Quantum Max Cut on a polyhedron of 8 triangles and 6 quadrilaterals, with weights

On 12 qubits, hᵢⱼ = (1 − SWAPᵢⱼ)/2 projects on a singlet. Bound the top eigenvalue λ of Σ w hᵢⱼ over the 24 edges:
w = 3 on 1–2, 1–3, 2–10, 3–4, 4–6, 6–7, 8–9
w = 2 on 1–5, 3–9, 4–5, 5–11, 7–8, 7–9, 7–12, 8–10, 9–10, 10–12
w = 1 on 2–3, 2–5, 3–6, 5–6, 7–11, 10–11, 11–12

Bounds are rounded outwards (lower ones down, upper ones up). Percentages come from the printed bounds, and the share of λ that the matching achieves is rounded down.

Any state's score bounds λ from below. A maximum cut, {1,2,4,6,8,9,11,12} | {3,5,7,10}, misses 1–2, 4–6, 8–9, 11–12, and scores 38/2 as a product state. Singlets on the matching 1–2, 3–4, 5–11, 6–7, 8–9, 10–12 leave 1/4 on the other edges, and score 16 + 32/4 = 24.

From above, a star of d edges has Σh ≤ (d+1)/2, so the positive parts of 2⟨h⟩ − 1 form a fractional matching. Its dual, yᵢ + yⱼ ≥ w with y = 5/2 on {8}, 3/2 on {1…7,10} and 1/2 on {9,11,12}, gives λ ≤ (48 + 16)/2 = 32.

Squares of Hermitian operators are nonnegative, and expand by h² = h and {hᵢⱼ, hᵢₖ} = (hᵢⱼ + hᵢₖ − hⱼₖ)/2. Images are under (1 4)(2 6)(7 10).
  (10 − 6h₁,₂ − h₂,₅ − 7h₂,₁₀)² = 100 − 60h₁,₂ − 12.5h₂,₅ − 66.5h₂,₁₀ − 3h₁,₅ − 21h₁,₁₀ − 3.5h₅,₁₀, weight 2, 2 images
  (2 − (h₁,₃ + h₃,₄ + h₃,₉))² = 4 − 2(h₁,₃ + h₃,₄ + h₃,₉) − 0.5(h₁,₄ + h₁,₉ + h₄,₉), weight 99
  (3 − (h₁,₅ + h₄,₅) − 2h₅,₁₁)² = 9 − 3.5(h₁,₅ + h₄,₅) − 6h₅,₁₁ − 0.5h₁,₄ − (h₁,₁₁ + h₄,₁₁), weight 33
  (6 − 3(h₂,₁₀ + h₁₀,₁₂) − (h₈,₁₀ + h₉,₁₀ + h₁₀,₁₁))² = 36 − 18(h₂,₁₀ + h₁₀,₁₂) − 7(h₈,₁₀ + h₉,₁₀ + h₁₀,₁₁) − 1.5(h₂,₈ + h₂,₉ + h₂,₁₁ + h₈,₁₂ + h₉,₁₂ + h₁₁,₁₂) − 4.5h₂,₁₂ − 0.5(h₈,₉ + h₈,₁₁ + h₉,₁₁), weight 9, 2 images
  (3 − 2(h₁,₂ + h₁,₃ + h₂,₃))² = 9 − 6(h₁,₂ + h₁,₃ + h₂,₃), weight 17, 2 images
  (3 − 2(h₁,₂ + h₁,₅ + h₂,₅))² = 9 − 6(h₁,₂ + h₁,₅ + h₂,₅), weight 13, 2 images
  (3 − 2(h₇,₈ + h₇,₉ + h₈,₉))² = 9 − 6(h₇,₈ + h₇,₉ + h₈,₉), weight 23, 2 images
  (3 − 2(h₇,₁₁ + h₇,₁₂ + h₁₁,₁₂))² = 9 − 6(h₇,₁₁ + h₇,₁₂ + h₁₁,₁₂), weight 6, 2 images
The weighted sum is ≥ 0, with constant 2×2×100 + 99×4 + 33×9 + 2×9×36 + 2×17×9 + 2×13×9 + 2×23×9 + 2×6×9 = 2803. Dropping non-edges, each coefficient of −h should reach 100w:
  1–2, 4–6: 2×60 + 17×6 + 13×6 = 300
  1–3, 3–4: 99×2 + 17×6 = 300
  1–5, 4–5: 2×3 + 33×3.5 + 13×6 = 199.5, short by 0.5 each
  2–3, 3–6: 17×6 = 102
  2–5, 5–6: 2×12.5 + 13×6 = 103
  2–10, 6–7: 2×66.5 + 9×18 = 295, short by 5 each
  3–9: 99×2 = 198, short by 2
  5–11: 33×6 = 198, short by 2
  7–8, 8–10: 9×7 + 23×6 = 201
  7–9, 9–10: 9×7 + 23×6 = 201
  7–11, 10–11: 9×7 + 6×6 = 99, short by 1 each
  7–12, 10–12: 9×18 + 6×6 = 198, short by 2 each
  8–9: 2×9×0.5 + 2×23×6 = 285, short by 15
  11–12: 2×9×1.5 + 2×6×6 = 99, short by 1
Since h ≤ 1, λ ≤ (2803 + 37)/100 = 28.4.

Diagonalization certifies 26.0779 ≤ λ ≤ 26.0780. Measured from the lower end, the stars are 23% off and these squares 8.9%. At level k of a hierarchy, a semidefinite program finds the best sum of squares of degree-k polynomials in Paulis or swaps:
  Pauli level 1 (42 moments): λ ≤ 35.7217, 37% off
  swap level 1 (834 moments, 0.5 s): λ ≤ 26.6547, 2.2% off
  Pauli level 2 (834 moments, 0.8 s): λ ≤ 26.2151, 0.53% off

Uncertified ⟨h⟩ at swap level 1 (in brackets, the top eigenstate), for one edge of each symmetry class: 0.66 (0.61) on 1–2, 0.66 (0.67) on 1–3, 0.50 (0.45) on 1–5, 0.15 (0.13) on 2–3, 0.24 (0.22) on 2–5, 0.75 (0.80) on 2–10, 0.59 (0.50) on 3–9, 0.82 (0.89) on 5–11, 0.41 (0.35) on 7–8, 0.26 (0.19) on 7–9, 0.26 (0.22) on 7–11, 0.63 (0.61) on 7–12, 0.81 (0.92) on 8–9, 0.51 (0.46) on 11–12.

Total spin 6 scores 0. For each lower total spin S, the top eigenvalue, and its bound from swap level 1 with ⟨hS²⟩ = S(S+1)⟨h⟩ imposed:
  S = 5, irrep [11,1], dimension 12 − 1 = 11: 7.407; bound 7.673
  S = 4, irrep [10,2], dimension 66 − 12 = 54: 14.097; bound 14.759
  S = 3, irrep [9,3], dimension 220 − 66 = 154: 19.816; bound 20.396
  S = 2, irrep [8,4], dimension 495 − 220 = 275: 23.703; bound 24.136
  S = 1, irrep [7,5], dimension 792 − 495 = 297: 25.150; bound 26.085
  S = 0, irrep [6,6], dimension 924 − 792 = 132: 26.078; bound 26.580
Only S = 0 and 1 have bounds reaching λ.

By the printed squares alone, the matching achieves 24/28.4 ≥ 84.5% of λ.